An off-centre donor in a flat parabolic wire and a perpendicular magnetic field

The confinement has ω_x = 4, and B = 1 lies along z. In effective atomic units and without spin, H = ½(p + A)² + 8(x − 0.5)² − 1/r, with A = (0, x). Enclose E, the second level, in the 2D continuum.

Bounds, including intermediate ones, are rounded outwards (lower ones down, upper ones up). Gaps and percentages come from the printed numbers.

Expanded, H = H₀ − 1/r with H₀ = ½p² + 8.5x² − 8x + x p_y + 2. Its normal modes have Ω⁴ − 17Ω² = 0, or Ω = 0 and 4.123. So its spectrum starts at E₀ ≈ 2.062.

Giving 0.18p² to the attraction puts its level n = 3/2 at −(2/9)/0.36. Then H₀ − 0.18p² has Ω⁴ − 10.88Ω² = 0, or Ω = 0 and 3.2985; and a classical minimum of −18/247, so it's at least 1.5763. Together, E ≥ 0.9590.

To prove E ≥ ε, show that H − ε has at most one negative eigenvalue. For a share t of the kinetic energy, write H − ε = [t(p² + λ²)/2 − 1/r] + W. The bracket is diagonal in the Sturmians, which are Coulomb functions with the common exponent λ and ⟨1/r⟩ = 1. Its entries are tλn − 1, with n = radial nodes + |m| + ½, so only the first few are negative. If W ≥ 0, then W ≥ WP(PWP)⁻¹PW for any projector P (Aronszajn), and with P on a few Sturmians that leaves a finite matrix.

Now P takes all Sturmians with n ≤ N. The upper bound is Rayleigh–Ritz's in the same shells, with its own λ, and both are checked in interval arithmetic.
N | functions | λ | t | lower | upper | gap/binding | seconds, given λ
3/2 | 4 | 2.6 | 0.21 | 1.08 | 5.0 | 10 | 0.01
5/2 | 9 | 3 | 0.14 | 1.26 | 2.9 | 4.3 | 0.02
9/2 | 25 | 2.5 | 0.15 | 1.40 | 2.12 | 1.9 | 0.02
13/2 | 49 | 2.5 | 0.13 | 1.49 | 1.90 | 1.1 | 0.02
19/2 | 100 | 4 | 0.053 | 1.57 | 1.756 | 0.49 | 0.03
27/2 | 196 | 4 | 0.047 | 1.626 | 1.703 | 0.20 | 0.08
39/2 | 400 | 5 | 0.029 | 1.665 | 1.6866 | 0.057 | 0.3
51/2 | 676 | 5 | 0.028 | 1.6778 | 1.6833 | 0.015 | 1
With E₀ ≈ 2.06155, the binding energy obeys 0.3782 ≤ E₀ − E ≤ 0.3838, and relative gaps use its lower end. The earlier lower bound falls short of the best upper one by 192% (shared kinetic energy).

Keeping only the lowest angular momenta, at N = 27/2 and the same λ, with t searched afresh:
max abs(m) | its weight in ψ at N = 51/2 (uncertified) | lower | upper
0 | 0.1015 | 0.4 | 8.4
1 | 0.3635 | 1.04 | 4.2
2 | 0.2625 | 1.30 | 2.52
3 | 0.0798 | 1.36 | 2.26
4 | 0.0807 | 1.43 | 2.05

The best Ritz function's moments (uncertified) are ⟨1/r⟩ ≈ 0.665, ⟨x²⟩ ≈ 0.362, ⟨y²⟩ ≈ 4.49, ⟨x⟩ ≈ 0.488 and ⟨L_z⟩ ≈ −0.214.

Other levels, bounded the same way:
sector | level | lower | upper | level − E ≥ | ≤
all states | 1 | −0.07238 | −0.07237 | −1.75568 | −1.75017